The transverse-field Ising model on a strip of 10 edge-sharing triangles, at Γ = 4

With Pauli matrices on 12 sites, H = C − Γ Σ Xᵢ and C = Σ J ZᵢZⱼ over 21 bonds:
J = 2 on 4–5, 6–8, 8–9
J = 1 on 1–2, 1–3, 2–4, 4–6, 5–6, 5–7, 7–8, 7–9, 8–10, 10–11, 10–12, 11–12
J = −1 on 2–3, 3–4, 3–5, 6–7, 9–10, 9–11
Bound the lowest energy E₀.

Bounds are rounded outwards (lower ones down, upper ones up), and the values g(b) are rounded down before they are summed. Errors come from the printed bounds.

C is least, −16, in 2 configurations, such as {1,4,6,7,9,10,11} down, which frustrates 3–4, 4–6, 7–9, 10–11. So −16 − 12×4 = −64 ≤ E₀ ≤ −48, the energy with every X = 1. Give each site half of its bonds' energy, of size at most ½Σ|J|. Xᵢ anticommutes with that, so E₀ ≥ −2×√(4² + 1²) − 2×√(4² + 1.5²) − 3×√(4² + 2²) − 4×√(4² + 2.5²) − √(4² + 3²) ≥ −54.075.

No off-diagonal element is positive, so E₀ ≥ min Hψ/ψ over configurations, for any ψ > 0 (Barta). Take ψ = r^(C/2) with r = 0.889. If flipping site i raises C by 2bᵢ, then Hψ/ψ = Σ g(bᵢ) with g(b) = −b/2 − 4×0.889ᵇ, which is at least −4.975 at b = 6, −4.722 at 5, −4.499 at 4, −4.311 at 3, −4.162 at 2, −4.056 at 1, −4 at 0, −4 at −1, −4.062 at −2, −4.194 at −3, −4.405 at −4, −4.704 at −5, −5.104 at −6. The worst configuration at each value of C:
C | configurations | down spins of the worst | Hψ/ψ
−16 | 2 | {1,4,6,7,9,10,11} | g(6) + g(5) + 3g(3) + 5g(2) + 2g(1) ≥ −51.552
−14 | 12 | {1,4,6,7,9,10} | g(6) + g(5) + g(4) + 2g(3) + 3g(2) + 2g(1) + g(0) + g(−1) ≥ −51.416
−12 | 48 | {2,3,5,8} | g(6) + g(5) + 3g(3) + 3g(2) + g(1) + g(0) + g(−1) + g(−2) ≥ −51.234
−10 | 122 | {1,2,4,6,7,9,10,11} | g(6) + g(5) + 2g(3) + 3g(2) + g(1) + 2g(0) + g(−1) + g(−3) ≥ −51.055
−8 | 242 | {1,2,4,6,7,9,10} | g(6) + g(5) + g(4) + g(3) + g(2) + g(1) + 3g(0) + 2g(−1) + g(−3) ≥ −50.919
−6 | 366 | {1,3,6,7,9,10,11} | g(6) + g(5) + g(3) + 3g(2) + g(1) + g(0) + 2g(−1) + g(−3) + g(−4) ≥ −51.149
−4 | 450 | {1,3,6,7,9,10} | g(6) + g(5) + g(4) + g(2) + g(1) + 2g(0) + 3g(−1) + g(−3) + g(−4) ≥ −51.013
−2 | 516 | {1,4,6…10} | g(5) + g(3) + 3g(2) + g(1) + 2g(0) + 2g(−1) + g(−3) + g(−6) ≥ −50.873
0 | 580 | {2,4,5,6,7,9,10,11} | g(6) + g(3) + 2g(2) + 2g(1) + 2g(0) + g(−1) + g(−4) + 2g(−5) ≥ −51.535
2 | 572 | {2,4,5,6,7,9,10} | g(6) + g(4) + 2g(1) + 3g(0) + 2g(−1) + g(−4) + 2g(−5) ≥ −51.399
4 | 436 | {1,3,8} | g(6) + g(3) + g(1) + 3g(0) + 2g(−1) + g(−2) + g(−4) + 2g(−5) ≥ −51.217
6 | 322 | {1,4…11} | g(3) + 2g(2) + g(1) + 2g(0) + g(−1) + g(−2) + 2g(−3) + g(−5) + g(−6) ≥ −50.949
8 | 226 | {1,4…10} | g(3) + 2g(2) + 2g(0) + g(−1) + g(−2) + 3g(−3) + g(−5) + g(−6) ≥ −51.087
10 | 102 | {2,4,5,6,7,9} | g(4) + g(1) + 2g(0) + 2g(−1) + g(−2) + g(−3) + 2g(−4) + 2g(−5) ≥ −51.029
12 | 58 | {2,4…11} | g(2) + g(1) + 2g(0) + 2g(−1) + g(−2) + g(−3) + g(−4) + 2g(−5) + g(−6) ≥ −51.391
14 | 32 | {2,4…10} | g(2) + 2g(0) + 2g(−1) + g(−2) + 2g(−3) + g(−4) + 2g(−5) + g(−6) ≥ −51.529
16 | 6 | {1,3} | g(0) + 3g(−1) + 3g(−2) + g(−3) + g(−4) + 2g(−5) + g(−6) ≥ −51.297
18 | 4 | {2,4…9} | g(0) + g(−1) + 3g(−2) + 2g(−3) + 2g(−4) + 3g(−5) ≥ −51.496
So Barta's bound is E₀ ≥ −51.552.

The eigenvector certifies −49.82146 ≤ E₀ ≤ −49.82145. It has mean X ≈ 0.96, and weight ≈ 0.0035 on the 2 minima of C. Optimized Barta and Rayleigh bounds, with sizes counted after symmetry, and errors from that upper end relative to the 1.82145 that it gains below −48:
  log ψ ∝ C (1 parameter): −51.539 (94%) and −49.800 (1.2%)
  a weight per bond (21 parameters, 0.2 s): −50.591 (42%) and −49.810 (0.63%)
  + ZᵢZⱼ at distance 2 (38 parameters, 0.8 s): −49.998 (9.7%) and −49.82112 (0.018%)
  + all ZᵢZⱼ (66 parameters, 1 s): −49.930 (6.0%) and −49.82129 (<0.01%)
  + any function of each bᵢ (89 parameters, 4 s): −49.850 (1.6%) and −49.82144 (<0.01%)
Minimizing ⟨H⟩ subject only to ⟨O†O⟩ ≥ 0 needs no enumeration. It gives −49.878 (3.1%; 210 moments) with O spanned by 1 and single Paulis and −49.878 (3.1%; 565 moments, 0.1 s) with bond ZZ too.

The two simple lower bounds at other fields, each retuned, with wC shared out among the sites and the rest bounded by C's minimum:
Γ | w | anticommutation ≥ | r | Barta ≥ | E₀ ≤
0.25 | 0.1 | −18.29 | 0.54 | −16.78 | −16.18
1 | 0.45 | −25.15 | 0.712 | −21.36 | −18.96
3 | 1 | −43.72 | 0.859 | −40.54 | −38.41
10 | 1 | −122.59 | 0.952 | −121.51 | −120.74